Periodic minorants for the fluxonium potential 2φ² + 10 cos φ − cos 2φ

A Josephson junction shunted by an inductor, at half a flux quantum, has H = 4n² + V in units of its charging energy, with V = 2φ² + 10 cos φ − cos 2φ. Here n = −i d/dφ, and φ runs over the whole line. Bound the two lowest levels, E₀ and E₁.

Bounds, including those on π² and E₁ − E₀, are rounded outwards (lower ones down, upper ones up). Gaps come from the printed numbers.

Replacing the cosines by −11 leaves an oscillator of frequency √32, so E₀ ≥ −8.18 and E₁ ≥ −2.52. To do better, take a whole number M, put z = cos(φ/M), and keep the first J of the positive terms in φ² = M²[2(1 − z) + (1/3)(1 − z)² + (4/45)(1 − z)³ + …], for |φ| ≤ πM. Neumann cuts at ±πM only lower the levels, so in each parity the lesser of the inner level and the least V outside is a lower bound. With M = 2, V > 67.4 outside, as π² > 9.8, and J = 1 gives V ≥ −8z⁴ + 28z² − 16z + 5 inside. The inner problem's lowest even and odd states ψ have the sign of a factor G, so μₜ = ∫zᵗGψ dφ are moments of a positive measure (Handy and Bessis). Write (H − E)Gh(z) = GR, with primes for d/dz. Then ∫GRψ dφ = 0 is their recursion.
For E₀, with G = 1 and μ₀ = 1:
  R = (z² − 1)h″ + zh′ + (−8z⁴ + 28z² − 16z + 5 − E)h
  −8μₜ₊₄ + 28μₜ₊₂ − 16μₜ₊₁ + [(t² + 5) − E]μₜ − t(t − 1)μₜ₋₂ = 0
  μ₄ = 0.625 − 0.125E − 2μ₁ + 3.5μ₂
  μ₅ = 0.75μ₁ − 0.125Eμ₁ − 2μ₂ + 3.5μ₃
  μ₆ = (31 − 7E − 112μ₁ + 214μ₂ − 2Eμ₂ − 32μ₃)/16
At E = 6.3,
  h = z⁸ − 40z⁷ + 10z⁶ + 130z⁵ − 7z⁴ − 192.6z³ − 47.6z² + 126.5z + 70.44
  h′ = 8z⁷ − 280z⁶ + 60z⁵ + 650z⁴ − 28z³ − 577.8z² − 95.2z + 126.5
  h″ = 56z⁶ − 1680z⁵ + 300z⁴ + 2600z³ − 84z² − 1155.6z − 95.2
  R = −8z¹² + 320z¹¹ − 52z¹⁰ − 2176z⁹ + 1038.7z⁸ + 3112.8z⁷ − 1604.2z⁶ − 1531.8z⁵ + 782.38z⁴ + 220.58z³ − 96.2z² − 9.39z + 3.628
R is positive for −1 < z < 1, with minimum 0.078 at z ≈ 0.255. As h > 0 too, the local energy E + R/h exceeds E, and E₀ > 6.3 (Barta).
For E₁, with G = sin(φ/4) and μ₀ = 1:
  R = (z² − 1)h″ + (2z + 1)h′ + (−8z⁴ + 28z² − 16z + 5.25 − E)h
  −8μₜ₊₄ + 28μₜ₊₂ − 16μₜ₊₁ + [0.25(4t² + 4t + 21) − E]μₜ + tμₜ₋₁ − t(t − 1)μₜ₋₂ = 0
  μ₄ = (21 − 4E − 64μ₁ + 112μ₂)/32
  μ₅ = (4 + 29μ₁ − 4Eμ₁ − 64μ₂ + 112μ₃)/32
  μ₆ = (131 − 28E − 432μ₁ + 874μ₂ − 8Eμ₂ − 128μ₃)/64
At E = 6.6,
  h = z⁶ + 10z⁵ − 5z⁴ − 23z³ + 2.3z² + 21z + 10.07
  h′ = 6z⁵ + 50z⁴ − 20z³ − 69z² + 4.6z + 21
  h″ = 30z⁴ + 200z³ − 60z² − 138z + 4.6
  R = −8z¹⁰ − 80z⁹ + 68z⁸ + 448z⁷ − 277.75z⁶ − 439.5z⁵ + 278.59z⁴ + 86.25z³ − 52.345z² − 4.87z + 2.8055
R is positive for −1 < z < 1, with minimum 0.019 at z ≈ 0.326. Also h > 0, so E₁ > 6.6.

The table has the best bounds found for other M and J too, each with an exactly checked h. Diagonalization guides the choice of M, E and the highest moment, and the times leave out the lower orders run first. The gap is from E₀'s lower bound to its best upper bound, which is given below, relative to E₁ − E₀ ≈ 0.834.

M | J | highest moment in either parity | E₀ ≥ | E₁ ≥ | gap | seconds
2 | 1 | 16 | 6.3 | 6.7 | 1.3 | 0.2
2 | 2 | 16 | 7.18 | 7.91 | 0.24 | 0.3
3 | 1 | 20 | 6.96 | 7.61 | 0.50 | 0.4
3 | 3 | 24 | 7.3726 | 8.2033 | 0.0068 | 0.7
4 | 4 | 40 | 7.37819 | 8.21250 | 1.5×10⁻⁴ | 2
5 | 8 | 40 | 7.378312555 | 8.21270418 | 1.2×10⁻⁷ | 4

For M = 3 and J = 3 the potential is −32z⁶ + 48z⁴ + 38.4z³ − 7.2z² − 82.8z + 44.6. Moments up to z⁸, z¹², z¹⁶, z²⁰ and z²⁴ give E₀ ≥ 4.2, 7.24, 7.359, 7.3719 and 7.3726.

From above, a Gaussian of variance v, and φ times it, have the energies
  1/v + 2v + 10 exp(−0.5v) − exp(−2v)
  3/v + 6v + 10(1 − v) exp(−0.5v) − (1 − 4v) exp(−2v)

oscillator states of each parity | v | E₀ ≤ | E₁ ≤
1 | 1.4 | 8.42 | 8.84
4 | 0.5 | 7.389 | 8.21329
12 | 0.5 | 7.378312655 | 8.21270443
45 | 0.3 | 7.378312656 | 8.21270443

So the best bounds put the transition energy E₁ − E₀ in [0.834391525, 0.834391875].